Is there a gap in a qutrit chain with the moves 01 ↔ 10, 02 ↔ 11 and 12 ↔ 21?

Each site of an infinite chain has the states |0⟩, |1⟩, |2⟩, and H = Σhᵢ, where hᵢ acts on 2 consecutive sites as P₁ + P₂ + P₃ + (1/2)P₄, with orthogonal projectors on
P₁: 3|01⟩ − |10⟩
P₂: |02⟩ + 2|11⟩
P₃: 2|12⟩ − 3|21⟩
P₄: the span of |20⟩, |22⟩
Bound Δ, the infimum of the positive spectrum over all finite defects and domain walls between zero-energy states.

All bounds are rounded outwards (lower ones down, upper ones up). The percentage width comes from the printed bounds, as does the percentage after “at least”, which is rounded down.

The moves conserve the count N(1) + 2N(2). Up to period 3, the repeating pattern on which no term acts is 0.

Upper bounds. H maps a finite defect in such patterns only to other shapes and positions of it, and any positive level among these is at least Δ (z is the Bloch phase per step, tried at ±1). A search of hundreds of defects for low levels gave this example:
- …000 1 000… only hops, in steps of 1. On it 10H = 10 − 3z − 3z⁻¹. At z = 1 this is 2/5.

On 3 sites, h₁+h₂ splits the strings on which it acts into connected classes:
001 010 100: [[9,−3,0], [−3,10,−3], [0,−3,1]]/10, eigenvalues 0, 7/10, 13/10
002 011 020 101 110: [[2,4,0,0,0], [4,17,0,−3,0], [0,0,7,0,4], [0,−3,0,10,−3], [0,0,4,−3,9]]/10, characteristic polynomial 5000x⁵ − 22500x⁴ + 35050x³ − 22375x² + 5293x − 324, eigenvalues 0.0924, 0.328, 0.842, 1.33, …
012 021 102 111: [[157,−60,−39,0], [−60,116,0,52], [−39,0,39,52], [0,52,52,208]]/130, characteristic polynomial 3250x⁴ − 13000x³ + 16005x² − 6010x + 196, eigenvalues 0.0360, 0.618, 1.38, 1.96
022 112 121 202 211: [[91,52,0,0,0], [52,144,−60,0,0], [0,−60,130,0,−60], [0,0,0,91,52], [0,0,−60,52,194]]/130, characteristic polynomial 3380x⁵ − 16900x⁴ + 30545x³ − 24542x² + 8709x − 1084, eigenvalues 0.276, 0.508, 0.798, 1.47, …
120 201 210: [[105,0,−60], [0,182,−39], [−60,−39,103]]/130, characteristic polynomial 520x³ − 1560x² + 1340x − 273, eigenvalues 0.295, 1.13, 1.58
122 212 221: [[21,−12,0], [−12,26,−12], [0,−12,31]]/26, characteristic polynomial (x − 1)(676x² − 1352x + 363), eigenvalues (26 − √313)/26, 1, (26 + √313)/26
200: 1/2
220 (and 1 more with this spectrum): 1

A short certificate, checked exactly, is M = 0.6{h₁,h₂} + 0.4{h₂,h₃} + {h₁,h₃} + ΣᵢΣ_P aᵢ(P) g(P) Pᵢ ≥ 0, where h = Σg(P) P:
projector | g | a₁, a₂, a₃ | g − Σa
P₁ | 1 | 0.2, 0.5, 0.07 | 0.23
P₂ | 1 | 0.4, 0, 0.37 | 0.23
P₃ | 1 | 0.3, 0.28, 0.19 | 0.23
P₄ | 1/2 | 0.01, 0.2, 0.06 | 0.23
The anticommutators have total weight 1 at each distance up to 2, as in H², and farther terms commute and have products ≥ 0. So the translates of M add up to at most H² − 0.23H, and Δ ≥ 0.23.

Lower bounds. Let εₘ be the least nonzero level of m consecutive terms with open ends. Terms more than 1 apart commute, so their products are ≥ 0, and ‖h‖ ≤ 1. Squaring the block and adding its translates, as Knabe did, then gives Δ ≥ (mεₘ − 1)/(m − 1), which no length below makes positive. More flexibly, a semidefinite program makes Σᵢⱼhᵢhⱼ/(m − |i − j|) − γΣhᵢ/m + Y⊗1 − 1⊗Y ≥ 0 on the block, where Y acts on the excited states of m − 1 terms, within each class of strings that they connect. Over all translates Y cancels and only distant products are missing, so H² ≥ γH and Δ ≥ γ.
m | largest matrix | εₘ ≥ | in the class of | unknowns in Y | γ | seconds
2 | 5 | 0.0359 | 012 | 5 | fails (≈ −0.74) | 0.02
3 | 12 | 0.0885 | 0012 | 58 | 0.399999 | 0.06
4 | 30 | 0.0957 | 00012 | – | not run | 0.02
5 | 76 | 0.0966 | 000012 | – | not run | 0.04
6 | 196 | 0.0967 | 0000012 | – | not run | 0.1

What mattered at m = 3. Each version of that inequality is limited by a worst block state (uncertified), whose products at distance 0, 1, … add up to about the best γ, in units of its energy. With Y = 0 it has 2, 51, 47% of its energy on successive terms, whereas Y forces equal shares.
version | % of its energy in the leading parts of h | products by distance | γ
Y = 0 | P₁: 52, P₂: 47, P₃: 1, the rest: <1 | 0.999, −1.376, 0.038 | none
no products beyond distance 1 | P₃: 35, P₄: 33, P₂: 25, P₁: 7 | 0.836, −0.656 | 0.179
full | P₁: 100 | 1.000, −0.600, ≈0 | 0.399999

So 0.399999 ≤ Δ ≤ 2/5, a width of under 0.001% of the upper bound. The level ε₆ ≤ 0.0968, with ≈0, ≈0, <1, 2, 51, 47% of its energy on successive terms, lies at least 75% below Δ: the ends put it inside the bulk gap.